An entropy bound for a polygonal well

(a) A particle in the plane has H = −∇² + N² (ħ²/2m = 1), where N = max[|−3x − y|, |−x − 3y|, |3x|]. Enclose its lowest energy E₀.
(b) As in (a), with N = max[|−4x|, |−x − 3y|].
(c) As in (a), with N = max[|−6x|, |−x − 3y|].

Bounds are rounded outwards (lower ones down, upper ones up). Percentage gaps come from the rounded numbers as printed.

(a) Cut the polygon N ≤ 1 into triangles from the origin, which come in opposite pairs. Half of the polygon's sides are
  −3x − y = 1 from (−1/3, 0) to (−1/4, −1/4): area 1/24, |∇N|² = 10
  −x − 3y = 1 from (−1/4, −1/4) to (1/3, −4/9): area 7/72, |∇N|² = 10
  3x = 1 from (1/3, −4/9) to (1/3, 0): area 2/27, |∇N|² = 9
So its area is A = 2(1/24 + 7/72 + 2/27) = 23/54, and |∇N|² has the mean μ = 2(5/12 + 35/36 + 2/3)/(23/54) = 222/23.

The logarithmic Sobolev inequality and Gibbs's principle give βE₀ ≥ 2 + ln(πβ/Z) for every β > 0, where Z = ∫exp(−βN²) = A/β. The best β makes the right side 2. The logarithmic Sobolev bound is E₀ ≥ 2√(π/A) = 2√(54π/23) = 6√138·√π/23 > 5.43.

A maximum exceeds an average, so N² ≥ (1/2)(−x − 3y)² + (1/2)(3x)² = 5x² + 3xy + 9y²/2. With that oscillator's matrix M, E₀ ≥ √(tr M + 2√det M) = √(19/2 + 2√(81/4)) = √74/2 > 4.30, which is worse.

The state exp(−aN²/2) has the energy μa + 1/a. The best width of the trial state gives E₀ ≤ 2√μ = 2√(222/23) = 2√5106/23 < 6.22.

So 5.43 ≤ E₀ ≤ 6.22, a gap of 13% of the upper bound. A grid gives about 5.59 (uncertified).

(b) Half of the polygon's sides are
  −4x = 1 from (−1/4, 5/12) to (−1/4, −1/4): area 1/12, |∇N|² = 16
  −x − 3y = 1 from (−1/4, −1/4) to (1/4, −5/12): area 1/12, |∇N|² = 10
So its area is A = 2(1/12 + 1/12) = 1/3, and |∇N|² has the mean μ = 2(4/3 + 5/6)/(1/3) = 13.

The logarithmic Sobolev bound is E₀ ≥ 2√(π/A) = 2√(3π) = 2√3·√π > 6.13.

A maximum exceeds an average, so N² ≥ (2/3)(−4x)² + (1/3)(−x − 3y)² = 11x² + 2xy + 3y². With that oscillator's matrix M, E₀ ≥ √(tr M + 2√det M) = √(14 + 2√32) = √(14 + 8√2) > 5.03, which is worse.

The best width of the trial state gives E₀ ≤ 2√μ = 2√13 < 7.22.

So 6.13 ≤ E₀ ≤ 7.22, a gap of 15% of the upper bound. A grid gives about 6.36 (uncertified).

(c) Half of the polygon's sides are
  −6x = 1 from (−1/6, 7/18) to (−1/6, −5/18): area 1/18, |∇N|² = 36
  −x − 3y = 1 from (−1/6, −5/18) to (1/6, −7/18): area 1/18, |∇N|² = 10
So its area is A = 2(1/18 + 1/18) = 2/9, and |∇N|² has the mean μ = 2(2 + 5/9)/(2/9) = 23.

The logarithmic Sobolev bound is E₀ ≥ 2√(π/A) = 2√(9π/2) = 3√2·√π > 7.51.

A maximum exceeds an average, so N² ≥ (3/4)(−6x)² + (1/4)(−x − 3y)² = 109x²/4 + 3xy/2 + 9y²/4. With that oscillator's matrix M, E₀ ≥ √(tr M + 2√det M) = √(59/2 + 2√(243/4)) = √(59/2 + 9√3) > 6.71, which is worse.

The best width of the trial state gives E₀ ≤ 2√μ = 2√23 < 9.60.

So 7.51 ≤ E₀ ≤ 9.60, a gap of 22% of the upper bound. A grid gives about 8.21 (uncertified).